Anticommuting sets for a compass model on two tetrahedra that share a corner

Each site has a spin ½ with Pauli matrices X, Y, Z, and a string is a product of these. Enclose the lowest eigenvalue E₀ of
  (a) H = 3X₁X₂ + 3Z₁Z₃ − Z₁Z₄ + 3Y₂Y₃ − Z₂Z₄ − X₃X₄ + 3Y₄Y₅ + 3X₄X₆ + 3X₄X₇ + Z₅Z₆ + 3X₅X₇ + Y₆Y₇
  (b) H = −Y₁Y₂ − X₁X₃ − 4Z₁Z₄ − 4Z₂Z₃ − X₂X₄ − Y₃Y₄ − Z₄Z₅ − X₄X₆ − Y₄Y₇ − Y₅Y₆ − X₅X₇ − Z₆Z₇

Bounds are rounded outwards (lower ones down, upper ones up). Percentages come from the rounded numbers as printed.

(a) Giving each term its own lowest eigenvalue, E₀ ≥ −26. These terms anticommute:
  X₁X₂ with Z₁Z₃, Z₁Z₄, Y₂Y₃, Z₂Z₄
  Z₁Z₃ with Y₂Y₃, X₃X₄
  Z₁Z₄ with X₃X₄, Y₄Y₅, X₄X₆, X₄X₇
  Y₂Y₃ with Z₂Z₄, X₃X₄
  Z₂Z₄ with X₃X₄, Y₄Y₅, X₄X₆, X₄X₇
  X₃X₄ with Y₄Y₅
  Y₄Y₅ with X₄X₆, X₄X₇, Z₅Z₆, X₅X₇
  X₄X₆ with Z₅Z₆, Y₆Y₇
  X₄X₇ with Y₆Y₇
  Z₅Z₆ with X₅X₇, Y₆Y₇
  X₅X₇ with Y₆Y₇
A sum Σ aP of mutually anticommuting strings squares to Σ a², so it is at least −√(Σ a²). Splitting the terms into such groups,
  3X₁X₂ + 3Z₁Z₃ + 3Y₂Y₃ ≥ −√(9 + 9 + 9) = −3√3
  −Z₁Z₄ + 3Y₄Y₅ + 3X₄X₆ ≥ −√(1 + 9 + 9) = −√19
  −Z₂Z₄ + 3X₄X₇ ≥ −√(1 + 9) = −√10
  Z₅Z₆ + 3X₅X₇ + Y₆Y₇ ≥ −√(1 + 9 + 1) = −√11
  −X₃X₄ ≥ −1
and E₀ ≥ −1 − 3√3 − √10 − √11 − √19 ≥ −17.0340.

Putting a = ⟨P⟩ gives Σ⟨P⟩² ≤ 1 on any such set. These inequalities can be added with weights, even where the sets overlap. The weighted sets
  5 × {X₁X₂, Z₁Z₃, Y₂Y₃}
  2 × {Z₁Z₃, Y₂Y₃, X₃X₄}
  4 × {Z₁Z₄, Y₄Y₅, X₄X₆}
  4 × {Z₂Z₄, Y₄Y₅, X₄X₇}
  1 × {Y₄Y₅, Z₅Z₆, X₅X₇}
  3 × {Z₅Z₆, X₅X₇, Y₆Y₇}
add up to 5⟨X₁X₂⟩² + 7⟨Z₁Z₃⟩² + 4⟨Z₁Z₄⟩² + 7⟨Y₂Y₃⟩² + 4⟨Z₂Z₄⟩² + 2⟨X₃X₄⟩² + 9⟨Y₄Y₅⟩² + 4⟨X₄X₆⟩² + 4⟨X₄X₇⟩² + 4⟨Z₅Z₆⟩² + 4⟨X₅X₇⟩² + 3⟨Y₆Y₇⟩² ≤ 19. By Cauchy–Schwarz, with each squared coupling divided by its coefficient in that sum,
  ⟨H⟩² ≤ 19·(9/5 + 9/7 + 1/4 + 9/7 + 1/4 + 1/2 + 9/9 + 9/4 + 9/4 + 1/4 + 9/4 + 1/3) = 27341/105,
so E₀ ≥ −16.1367.

For an upper bound, take these blocks side by side (unnormalized, with Z = 1 on ↑):
  3|↑↑↑⟩ + 3|↑↑↓⟩ + |↑↓↑⟩ + 5|↑↓↓⟩ − 5|↓↑↑⟩ − |↓↑↓⟩ − 3|↓↓↑⟩ − 3|↓↓↓⟩ on sites 1, 2 and 3, with ⟨Z₁⟩ = ⟨Z₂⟩ = 0, ⟨X₃⟩ = 7/11, ⟨X₁X₂⟩ = −7/11, ⟨Z₁Z₃⟩ = ⟨Y₂Y₃⟩ = −6/11
  4|↑↑↑⟩ − 4|↑↑↓⟩ + 3|↑↓↑⟩ − 3|↑↓↓⟩ + 3|↓↑↑⟩ − 3|↓↑↓⟩ + 4|↓↓↑⟩ − 4|↓↓↓⟩ on sites 4, 5 and 7, with ⟨X₄⟩ = 24/25, ⟨Z₄⟩ = ⟨Z₅⟩ = ⟨Y₇⟩ = 0, ⟨X₄X₇⟩ = ⟨X₅X₇⟩ = −24/25, ⟨Y₄Y₅⟩ = −7/25
  |↑⟩ − |↓⟩ on site 6, with ⟨X₆⟩ = −1, ⟨Y₆⟩ = ⟨Z₆⟩ = 0
A term's mean is the product of its parts' means in the blocks. This gives ⟨H⟩ = 3·(−7/11) + 3·(−6/11) + 3·(−6/11) − (7/11)·(24/25) + 3·(−7/25) + 3·(24/25)·(−1) + 3·(−24/25) + 3·(−24/25) = −168/11 ≤ −15.2727.

Hence −16.1367 ≤ E₀ ≤ −15.2727, a gap of 5.7% of the trial energy's depth below the spectrum's mean (at 0). Numerically (uncertified) E₀ ≈ −15.7024, so the lower bound has 50% of the slack.

(b) Term by term, E₀ ≥ −18. These terms anticommute:
  Y₁Y₂ with X₁X₃, Z₁Z₄, Z₂Z₃, X₂X₄
  X₁X₃ with Z₁Z₄, Z₂Z₃, Y₃Y₄
  Z₁Z₄ with X₂X₄, Y₃Y₄, X₄X₆, Y₄Y₇
  Z₂Z₃ with X₂X₄, Y₃Y₄
  X₂X₄ with Y₃Y₄, Z₄Z₅, Y₄Y₇
  Y₃Y₄ with Z₄Z₅, X₄X₆
  Z₄Z₅ with X₄X₆, Y₄Y₇, Y₅Y₆, X₅X₇
  X₄X₆ with Y₄Y₇, Y₅Y₆, Z₆Z₇
  Y₄Y₇ with X₅X₇, Z₆Z₇
  Y₅Y₆ with X₅X₇, Z₆Z₇
  X₅X₇ with Z₆Z₇
Grouping the terms,
  −Y₁Y₂ − X₁X₃ − 4Z₂Z₃ ≥ −√(1 + 1 + 16) = −3√2
  −X₂X₄ − 4Z₁Z₄ − Y₃Y₄ ≥ −√(1 + 16 + 1) = −3√2
  −Z₄Z₅ − X₄X₆ − Y₅Y₆ ≥ −√(1 + 1 + 1) = −√3
  −X₅X₇ − Z₆Z₇ − Y₄Y₇ ≥ −√(1 + 1 + 1) = −√3
and E₀ ≥ −6√2 − 2√3 ≥ −11.9494.

The weighted sets
  5 × {Y₁Y₂, Z₂Z₃, X₂X₄}
  2 × {X₁X₃, Z₂Z₃, Y₃Y₄}
  3 × {X₁X₃, Z₁Z₄, Y₃Y₄}
  2 × {Z₄Z₅, Y₅Y₆, X₅X₇}
  2 × {Y₅Y₆, X₅X₇, Z₆Z₇}
  5 × {Z₁Z₄, X₄X₆, Y₄Y₇}
add up to 5⟨Y₁Y₂⟩² + 5⟨X₁X₃⟩² + 8⟨Z₁Z₄⟩² + 7⟨Z₂Z₃⟩² + 5⟨X₂X₄⟩² + 5⟨Y₃Y₄⟩² + 2⟨Z₄Z₅⟩² + 5⟨X₄X₆⟩² + 5⟨Y₄Y₇⟩² + 4⟨Y₅Y₆⟩² + 4⟨X₅X₇⟩² + 2⟨Z₆Z₇⟩² ≤ 19. By Cauchy–Schwarz,
  ⟨H⟩² ≤ 19·(1/5 + 1/5 + 16/8 + 16/7 + 1/5 + 1/5 + 1/2 + 1/5 + 1/5 + 1/4 + 1/4 + 1/2) = 9291/70,
so E₀ ≥ −11.5208.

For an upper bound, start from the uniform mixture with Z₂Z₃ = Z₁Z₄ = Z₄Z₅ = Z₆Z₇ = 1. With c = cos θ and s = sin θ, U = exp(iθG/2) has U†PU = cP + i·sPG if P anticommutes with G. Apply U in turn for
  G = Z₄Y₅X₇, c₁ = 15/17, s₁ = −8/17
  G = Z₄X₅Y₆, c₂ = 15/17, s₂ = 8/17
Only products of the fixed strings have nonzero means in the starting state, so ⟨Y₁Y₂⟩ = ⟨X₁X₃⟩ = ⟨X₂X₄⟩ = ⟨Y₃Y₄⟩ = ⟨X₄X₆⟩ = ⟨Y₄Y₇⟩ = 0, ⟨Z₁Z₄⟩ = ⟨Z₂Z₃⟩ = 1, ⟨Z₄Z₅⟩ = ⟨Z₆Z₇⟩ = c₁c₂ = 225/289, ⟨Y₅Y₆⟩ = c₁s₂ = 120/289, ⟨X₅X₇⟩ = −s₁ = 8/17. This gives ⟨H⟩ = −4 − 4 − 225/289 − 120/289 − 8/17 − 225/289 = −3018/289 ≤ −10.4429.

Hence −11.5208 ≤ E₀ ≤ −10.4429, a gap of 10% of the trial energy's depth below the spectrum's mean (at 0). Numerically E₀ ≈ −10.9224, so the lower bound has 56% of the slack.